Ground state of 6 particles with the Yukawa repulsion exp(−0.5r)/r in a 3D harmonic trap

6 identical classical particles move in 3 dimensions, each with the energy U = ρ²/2 at distance ρ from the centre. Each of the 15 pairs adds v = exp(−0.5r)/r, with r the straight-line distance. Enclose the lowest energy E₀ over all configurations.

Bounds are rounded outwards (lower ones down, upper ones up). Gaps come from the printed bounds.

The tangent in r² at r = 1.69 gives v ≥ 0.48865 − 0.082098r² (rounded outwards). As Σ_pairs r² ≤ 6 Σρ², each particle is left with U − 0.492588ρ² ≥ 0, and E₀ ≥ 7.329.

The best of 600 numerical descents (point group Oh), with its particles grouped by ρ, and with distances and energies from the unrounded positions:
particles | ρ | nearest r | ΣU | Σv within
6 | 1.1 | 1.555 | 3.62807 | 3.99967
The total, verified and rounded up, gives E₀ ≤ 7.62774.

Let K(x, x′) = Σ_m K_m(ρ, ρ′) P_m(cos γ), with Legendre polynomials of the angle γ at the centre. If each K_m is a positive semidefinite form in a few functions of ρ, then Σ_ij K, with i = j included, is a sum of squares. Subtracting it and sharing the one-body terms among the pairs gives E₀ ≥ 15 min [v − 2K(x, x′) + W(x) + W(x′)] with W = [U − K(x, x)]/5. With functions adapted to the trial configuration above, a semidefinite program picks K at sampled positions, and the minimum is then bounded rigorously on small cells, and far out by the growth of U. Its dual, the relaxed optimum, is a pair distribution that no configuration need have. The table gives its (uncertified) particle count and mean ρ. Gaps are relative to 6a|v′(a)| = 3.14, with a = 1.56 the median nearest distance.
functions for m = 0, 1, … | relaxed optimum | lower bound | gap | seconds
2 1 | 6 at 1.09 | 7.382 | 7.8% | 3.9
3 2 1 | 6 at 1.1 | 7.62761 | 0.0041% | 4.8

A harmonic costs nothing on a thin shell where its own sum vanishes. On the trial's largest row, the unrounded angles give Σ_ij P_m(cos γ) = 0 for m = 1 to 2. Most of the best kernel's gap of 0.00013 is lost in passing from sampled positions to whole cells.

In all, 7.62761 ≤ E₀ ≤ 7.62774, a gap of 0.0041% against the tangent's 9.5%.